Sums of squares for a spin-½ chain with XXZ and ZIZ terms

Each site n ∈ ℤ has a spin ½, with Pauli matrices Xₙ, Yₙ, Zₙ, and

H = Σₙ [−XₙXₙ₊₁Zₙ₊₂ − ZₙZₙ₊₂].

Bound the ground-state energy per site, e, by writing H as a constant plus squares.

Bounds are rounded outwards (lower ones down, upper ones up), but values after ≈ are rounded to the nearest. Gaps come from the printed numbers.

Term by term, e ≥ −2. Anticommuting terms do better, with a term shared among its translates where that helps: (−(1/3)X₁X₂Z₃ − Z₁Z₃ − (1/3)X₂X₃Z₄ − (1/3)X₃X₄Z₅)² = 4/3, so e ≥ −√(4/3) ≥ −1.155.

A square A†A has a nonnegative mean, and a Pauli string's lies in [−1, 1]. Write ≃ for equality once summed over translates.
A = 1 + iY₁X₂ − 5Z₂Z₄ + 4Z₃Z₅ has A†A = 43 − 10Z₂Z₄ + 8Z₃Z₅ + 10Y₁Y₂Z₄ − 40Z₂Z₃Z₄Z₅ ≃ 43 − 2Z₁Z₃ + 10Y₁Y₂Z₄ − 40Z₁Z₂Z₃Z₄.
B = 12 − iY₁X₂ − 4Z₁Z₃ − 6Z₂Z₄ − 5X₁X₂Z₃ − 3X₂X₃Z₄ − 3X₃X₄Z₅ has B†B = 240 − 106Z₁Z₃ − 144Z₂Z₄ − 112X₁X₂Z₃ − 72X₂X₃Z₄ − 72X₃X₄Z₅ − 12Y₁Y₂Z₄ + 48Z₁Z₂Z₃Z₄ ≃ 240 − 250Z₁Z₃ − 256X₁X₂Z₃ − 12Y₁Y₂Z₄ + 48Z₁Z₂Z₃Z₄.
The summand of H is then ≃ (3/640) A†A + (1/256) B†B − 729/640 − (9/640) Z₁Z₃, so e ≥ −729/640 − 9/640 = −369/320 ≈ −1.1531.

Matrix-product states of bond dimension χ give e ≤ −1.1157 (χ = 2) and −1.1175 (χ = 4 to 32). From its unrounded means, the best has ⟨A†A⟩ = 1.16 and ⟨B†B⟩ = 7.33. With their weights these contribute 0.0054 + 0.0286 = 0.0340 to its excess of about 0.0356 over −369/320, and the leftover strings the rest. The best product state found has −1.0000, which puts the correlation energy at about 0.1175. Gaps to −1.1175 below are fractions of that.

A semidefinite program finds the best squares built from all strings, of limited length, in a window of sites, with leftover terms of H bounded by their size:

most factors | most sites spanned | window | strings | e ≥ | gap | time
1 | 1 | 4 | 13 | −2 | 751% | 0.01 s
1 | 1 | 12 | 37 | −2 | 751% | 0.01 s
2 | 2 | 4 | 40 | −1.225 | 91% | 0.01 s
2 | 2 | 10 | 112 | −1.199 | 69% | 0.03 s
2 | 3 | 6 | 100 | −1.174 | 48% | 0.03 s
3 | 3 | 4 | 112 | −1.225 | 91% | 0.02 s
3 | 3 | 6 | 208 | −1.1249 | 6.3% | 0.06 s
2 | 3 | 10 | 184 | −1.168 | 43% | 0.06 s
3 | 3 | 8 | 304 | −1.1234 | 5.0% | 0.2 s
3 | 3 | 12 | 496 | −1.1229 | 4.6% | 0.8 s
3 | 4 | 6 | 397 | −1.1206 | 2.6% | 0.2 s
4 | 4 | 6 | 640 | −1.1204 | 2.5% | 0.8 s
4 | 4 | 8 | 1024 | −1.1199 | 2.0% | 7 s

So −1.1199 ≤ e ≤ −1.1175. The lower bound comes from the row (4, 4, 8), by a separate certificate that is not printed.

uncertified mean | best row's optimum | trial state
XₙXₙ₊₁Zₙ₊₂ | 0.230 | 0.222
ZₙZₙ₊₂ | 0.890 | 0.895
YₙYₙ₊₁Zₙ₊₃ | −0.214 | −0.214
ZₙZₙ₊₁Zₙ₊₂Zₙ₊₃ | 0.944 | 0.948